Band bottom of a rhombohedral array of antidots with space group R3̄m

A particle in the infinite continuum has H = −∇²/(4π²) + V. The cell is spanned by two unit vectors 120° apart and a perpendicular one of length 2, with extra translations (2/3, 1/3, 1/3) and (1/3, 2/3, 2/3). With centres in fractional coordinates, V = 0.8 in balls of radius 0.25 centred at (0, 0, 0.2) and (0, 0, 0.8); and V = 0 elsewhere. Bound its least energy E₀.

Bounds are rounded outwards (lower ones down, upper ones up), and each term in a sum's upper bound is rounded up. Percentage widths come from the printed numbers.

The balls fill f = 6×(4π/3)×0.25³/(2×√3/2) ≈ 0.2267249 of the cell. So ⟨V⟩ ≈ 0.1813799, its variance is σ² ≈ 0.1122, and 0 ≤ E₀ ≤ 0.1814. Wave vectors are listed in the reciprocal basis, so exp(2πi G·r) is periodic for integers G = (h, j, l) with j + l − h divisible by 3, and |G|² = (4/3)[h² + hj + j² + 0.1875l²]. The ground state is periodic, and every wave but the constant has kinetic energy t = |G|² ≥ 19/12. Temple's bound is ⟨V⟩ − σ²/(19/12 − ⟨V⟩) ≥ 0.1013. Capping all those t at 19/12 lowers H to 19/12 + V minus 19/12 times the projector on the constant. So E is a lower bound if 19/12 + V − E is positive, with harmonic mean at least 19/12. At E = 0.1272 that mean is 1/(0.2267249/(19/12 + 0.6728) + 0.7732751/(19/12 − 0.1272)) ≈ 1.58343.

The Fourier coefficients are V(G) = V f F S, where F = 3(sin x − x cos x)/x³ at x = 2π|G| × radius, and S is the mean of exp(−2πi G·r) over the centres. Let w sum |V(G)|² over a set of equivalent G, so that by Parseval the w total σ². Off the constant, H ≥ t, so by the Schur complement any E below 19/12 with Σ w/(t − E) ≤ ⟨V⟩ − E is a lower bound. Try E = 0.1431, with F and w calculated from unrounded values:

G | count | t | x | F | S | w | w/(t − 0.1431) ≤
(1, 0, 1) | 6 | 19/12 | 1.98 | 0.660 | 0.309 | 0.008212 | 0.00571
(0, 0, 3) | 2 | 2.25 | 2.36 | 0.544 | −0.809 | 0.01276 | 0.00606
(0, 1, 2) | 6 | 7/3 | 2.40 | 0.531 | −0.809 | 0.036403 | 0.01663
(1, 1, 0) | 6 | 4 | 3.14 | 0.304 | 1 | 0.01824 | 0.00473
(1, 0, 4) | 6 | 16/3 | 3.63 | 0.172 | 0.309 | 0.000559 | 0.00011
(0, 2, 1) | 6 | 67/12 | 3.71 | 0.152 | 0.309 | 0.000434 | 0.00008
(1, 1, 3) | 12 | 6.25 | 3.93 | 0.103 | −0.809 | 0.00272 | 0.00045
(2, 0, 2) | 6 | 19/3 | 3.95 | 0.097 | −0.809 | 0.00121 | 0.00020

The remaining 0.03166, or 28% of σ², has t ≥ 91/12 and adds at most 0.00426. The total, 0.03823, is under ⟨V⟩ − E ≥ 0.03827, so E₀ ≥ 0.1431, which beats 0.1272.

Now keep all waves below t = Λ, and write [g] for a function's matrix in them. Schur's bound subtracts ([V²] − [V]²)/(Λ − E) from [V]. Capping the kinetic energy at Λ replaces [V] by [1/(Λ + V − E)]⁻¹ − Λ + E, since a positive g is at least [1/g]⁻¹. Either way, E is a lower bound if t plus that matrix has no eigenvalue below E.

waves | Λ | Ritz (upper) | Schur | capped | width/(⟨V⟩ − E₀) | time
1 | 19/12 | 0.182 | 0.105 | 0.127 | 191% | 3 ms
15 | 4 | 0.158 | 0.145 | 0.146 | 42% | 3 ms
51 | 91/12 | 0.1536 | 0.1497 | 0.1500 | 12% | 6 ms
155 | 16 | 0.1529 | 0.1516 | 0.1517 | 4.2% | 34 ms
391 | 30.25 | 0.15264 | 0.15214 | 0.15215 | 1.7% | 0.2 s
999 | 667/12 | 0.15252 | 0.15232 | 0.15232 | 0.69% | 2.4 s

So 0.15232 ≤ E₀ ≤ 0.15252. The table's percentages take ⟨V⟩ − E₀ as 0.0288599. From 155 waves on, the width falls about as Λ^−1.4. The Ritz state has kinetic energy 0.025, and 16% of its weight in the balls, which fill 23%.

Second-order perturbation theory has Σw/t ≈ 0.00519 + 0.00567 + 0.01560 + 0.00456 + 0.00010 + 0.00008 + 0.00044 + 0.00019, plus at most 0.00418. Its energy, in [0.1453, 0.1496], is provably too low.

At other strengths:

V scaled by | ⟨V⟩ | capped, one wave | E₀ from 391 waves
−1 | −0.1814 | −0.2722 | [−0.21929, −0.21862]
0.25 | 0.0453 | 0.0412 | [0.04332, 0.04336]
1 | 0.1814 | 0.1272 | [0.15215, 0.15264]
4 | 0.7255 | 0.2535 | [0.4000, 0.4049]